The hyperfine ground state of an organic radical with 28 nuclei

A spin 1/2, S₁, has H = Σ A S₁·I (model values, MHz) with 1 × ¹³C (I = 1/2, A = 30), 2 × ²H (I = 1, A = 10), 2 × ²H (I = 1, A = 6), 9 × ¹H (I = 1/2, A = 4), 9 × ¹H (I = 1/2, A = −3), 4 × ¹⁹F (I = 1/2, A = −15) and 1 × ¹H (I = 1/2, A = −24). Bound the lowest energy E₀.

Bounds are rounded outwards (lower ones down, upper ones up), term by term in the sums for δ and for the coupled state. Errors come from the printed bounds.

E₀ is at least the sum of the minima of H's parts, and for spins a ≤ b a dot product lies between −a(b+1) and ab. Nucleus by nucleus, E₀ ≥ −30×(1/2)×(1/2 + 1) − 2×10×(1/2)×(1 + 1) − 2×6×(1/2)×(1 + 1) − 9×4×(1/2)×(1/2 + 1) − 9×3×(1/2)×(1/2) − 4×15×(1/2)×(1/2) − 24×(1/2)×(1/2) = −109.25.

Call the groups' total spins S₂ to S₈. A star of bonds has no sign problem, so by Perron–Frobenius the ground state has each at its largest size, K = 1/2 for S₂, 2×1 = 2 for S₃, 2×1 = 2 for S₄, 9×1/2 = 9/2 for S₅, 9×1/2 = 9/2 for S₆, 4×1/2 = 2 for S₇ and 1/2 for S₈. Lieb–Mattis gives its total spin, S = |1/2 + 2 + 2 + 9/2 − 9/2 − 2 − 1/2 − 1/2| = 3/2. The collinear state gives E₀ ≤ −(1/2)×(30×1/2 + 10×2 + 6×2 + 4×9/2 + 3×9/2 + 15×2 + 24×1/2) = −60.25, and group by group E₀ ≥ −30×(1/2)×(1/2 + 1) − 10×(1/2)×(2 + 1) − 6×(1/2)×(2 + 1) − 4×(1/2)×(9/2 + 1) − 3×(1/2)×(9/2) − 15×(1/2)×2 − 24×(1/2)×(1/2) = −85.25.

Slice the couplings into nested layers, each with one coupling to a sum of spins S(…):
  20 S₁·S₂ ≥ −20×(1/2)×(1/2 + 1) = −15
  4 S₁·S(2,3) ≥ −4×(1/2)×(5/2 + 1) = −7
  2 S₁·S(2,3,4) ≥ −2×(1/2)×(9/2 + 1) = −5.5
  4 S₁·S(2,3,4,5) ≥ −4×(1/2)×(9 + 1) = −20
  −3 S₁·S₆ ≥ −3×(1/2)×(9/2) = −6.75
  −15 S₁·S₇ ≥ −15×(1/2)×2 = −15
  −24 S₁·S₈ ≥ −24×(1/2)×(1/2) = −6
So E₀ ≥ −75.25.

The negative couplings give at least −27.75, and the positive ones can be treated better. For spin 1/2 and A > 0 the ground state has every group up and the central spin down, mixed with single flip-flops. Its energy is −ΣAK/2 − δ, where the secular equation reads δ = Σ A²K/(2ΣAK + 2δ − A). Here 2ΣAK = 130 and A²K = 30²×1/2 = 450, 10²×2 = 200, 6²×2 = 72, 4²×9/2 = 72. The right side falls with δ, so upper and lower bounds alternate, starting from half the largest A:
  δ ≤ 15 gives δ ≥ 450/130 + 200/150 + 72/154 + 72/156 ≥ 3.461 + 1.333 + 0.467 + 0.461 = 5.722
  δ ≥ 5.722 gives δ ≤ 450/111.444 + 200/131.444 + 72/135.444 + 72/137.444 ≤ 4.038 + 1.522 + 0.532 + 0.524 = 6.616
  δ ≤ 6.616 gives δ ≥ 450/113.232 + 200/133.232 + 72/137.232 + 72/139.232 ≥ 3.9741 + 1.5011 + 0.5246 + 0.5171 = 6.5169
  δ ≥ 6.5169 gives δ ≤ 450/113.0338 + 200/133.0338 + 72/137.0338 + 72/139.0338 ≤ 3.9812 + 1.5034 + 0.5255 + 0.5179 = 6.528
So E₀ ≥ −27.75 − (130/4 + 6.528) = −66.778.

From above, couple spins of sizes a and b to c (a ⊗ b → c), step by step. In a coupled state Sᵢ acts as gᵢS(X) (projection theorem), with g = 1 at first. Joining X to Y adds the energy G times the product S(X)·S(Y), where G = Σ A gᵢgⱼ over the bonds between them:
  Align S(1,7,8) to 3: g = 1/6 for spin 1/2 and 2/3 for spin 2, inner bonds −15×1 − 24×0.25 = −21.
  Align S(3,4,5) to 17/2: g = 4/17 for spin 2 and 9/17 for spin 9/2.
  S(3,4,5) with S₆, 17/2 ⊗ 9/2 → 4: product (20 − 80.75 − 24.75)/2 = −42.75, G = 0, energy 0; g scales by (80.75 − 42.75)/20 = 19/10 and −9/10.
  S₂ with S(3,4,5,6), 1/2 ⊗ 4 → 9/2: product (24.75 − 0.75 − 20)/2 = 2, G = 0, energy 0; g scales by (0.75 + 2)/24.75 = 1/9 and 8/9.
  S(1,7,8) with S(2…6), 3 ⊗ 9/2 → 3/2: product (3.75 − 12 − 24.75)/2 = −16.5, G = 30×(1/9)×(1/6) + 10×(1/6)×(304/765) + 6×(1/6)×(304/765) + 4×(1/6)×(76/85) − 3×(−4/5)×(1/6) = 5993/2295, energy < −43.086.
So E₀ ≤ −21 − 43.086 = −64.086, with S = 3/2.

Diagonalizing 7594 states certifies −65.502 ≤ E₀ ≤ −65.501 MHz. Measured from the upper end, and relative to the 5.251 that it gains below the collinear state, the errors are 833% for nuclei, 376% for groups, 186% for layers, 24% for δ and 27% for the coupled state. At total Sᶻ = 3/2, ⟨Sᶻ⟩ ≈ −0.284 for S₁, 0.288 for S₂, 1.262 for S₃, 1.318 for S₄, 3.092 for S₅, −2.695 for S₆, −1.186 for S₇ and −0.295 for S₈.